A strict-correlation bound on the ground state of three electrons hopping on 7 sites of a face-centred cubic lattice

A finite lattice model has three spin-½ electrons, at most two per site. With coordinates in units of 1/√2, the sites are A (0,0,0), B (1,0,1), C (2,1,1), D (1,2,1), E (3,2,1), F (2,2,2), G (1,3,2). The Coulomb pair energy 36/r is rounded to w = 36, 25, 21, 18, 16, 15, 14 at squared distances r² = 1, 2, 3, 4, 5, 6, 7. A pair on one site has w = 110. A trap 4r² around C gives the rounded site energies v = A 12, B 4, C 0, D 4, E 4, F 4, G 12. With n_i counting the particles on site i, the Hamiltonian is Ĥ = T + Σ v_i n_i + W, where W is the total repulsion and T hops with amplitude −t = −15 along the bonds AB, BC, CD, CE, CF, DF, DG, EF, FG. E₀ is its lowest eigenvalue.

Bounds are rounded outwards (lower ones down, upper ones up). Gaps come from the printed numbers.

The pair energies are
    A   B   C   D   E   F   G
A 110  36  21  21  14  15  14
B     110  36  25  18  21  16
C         110  36  36  36  21
D             110  25  36  36
E                 110  36  21
F                     110  36
G                         110

Upper bounds. Without hopping, the best configuration (list of occupied sites) is BEG, with repulsion 18 + 16 + 21 = 55 and site energy 20, so E₀ ≤ 75. A trial vector from diagonalizing 147 states of least |S_z| gives E₀ ≤ −5.41, with ⟨n⟩ = A 0.54, B 0.46, C 0.42, D 0.39, E 0.37, F 0.51, G 0.31. Gaps are relative to the 80.41 that hopping gains.

Lower bounds. For any potential u, Ĥ = (T + Σ (v_i + u_i) n_i) + (W − Σ u_i n_i). The first part describes free fermions, and is at least the sum of its lowest filled levels, which are rounded down here. The second is classical, and is at least its minimum over the 77 configurations.
1. Take u = 0. The filled levels sum to −2·41.73 − 11.73 = −95.19. The classical minimum is 49, at AEG. So E₀ ≥ −46.19 (gap 51%).
2. Take u = −v, which leaves bare hopping. The filled levels sum to −2·45.37 − 18.24 = −108.98. The classical minimum is 55 + 20 = 75, at BEG. So E₀ ≥ −33.98 (gap 36%).
3. Take the mean field of the trial occupations, Σ_{j≠i} w_ij ⟨n_j⟩ + 55⟨n_i⟩, rounded and shifted: u = (0, 12, 23, 18, 6, 19, 1). The filled levels sum to −2·25.88 − 3.17 = −54.93. The classical minimum is 72 − 42 = 30, at ACF. So E₀ ≥ −24.93 (gap 24%).
4. Maximize over u, which is Kohn–Sham theory with the strictly correlated functional, and round: u = (0, 14, 27, 23, 12, 26, 10). The filled levels sum to −2·20.16 − 1.27 = −41.59. The classical minimum is 72 − 53 = 19, at ACF (tied with ACG, BDE, BDF and BEG). So E₀ ≥ −22.59 (gap 21%).

Before u is rounded, mixtures of the free ground states and of the classical minima share one density, A 0.50, B 0.50, C 0.50, D 0.38, E 0.34, F 0.52, G 0.26 (uncertified). The determinant of the filled levels is itself a trial state, with energy at most 3.5. The gap of 17.18 has two sources: the trial vector lies 5.35 above step 4's sum of levels and 11.83 above its classical minimum. Eight of the vector's likeliest configurations are
configuration | repulsion W | Σu | W − Σu above its minimum | probability
ACF | 21 + 15 + 36 = 72 | 53 | 0 | 0.079
ADF | 21 + 15 + 36 = 72 | 49 | 4 | 0.061
BDF | 25 + 21 + 36 = 82 | 63 | 0 | 0.056
ADE | 21 + 14 + 25 = 60 | 35 | 6 | 0.053
AEF | 14 + 15 + 36 = 65 | 38 | 8 | 0.053
ACG | 21 + 14 + 21 = 56 | 37 | 0 | 0.051
BDE | 25 + 18 + 25 = 68 | 49 | 0 | 0.051
BCF | 36 + 21 + 36 = 93 | 67 | 7 | 0.050

Changing the hopping, with u optimized anew and each gap relative to that hopping's gain:
t | E₀ ≥, with u = 0 | E₀ ≥, best u | E₀ ≤ | gap
1 | 49.9 | 72.71 | 74.05 | 141%
2 | 44.6 | 67.56 | 71.40 | 107%
8 | 3.9 | 26.96 | 40.07 | 38%
15 | −46.2 | −22.59 | −5.41 | 21%
20 | −82.3 | −58.33 | −39.52 | 16%
80 | −517.7 | −491.71 | −467.97 | 4.4%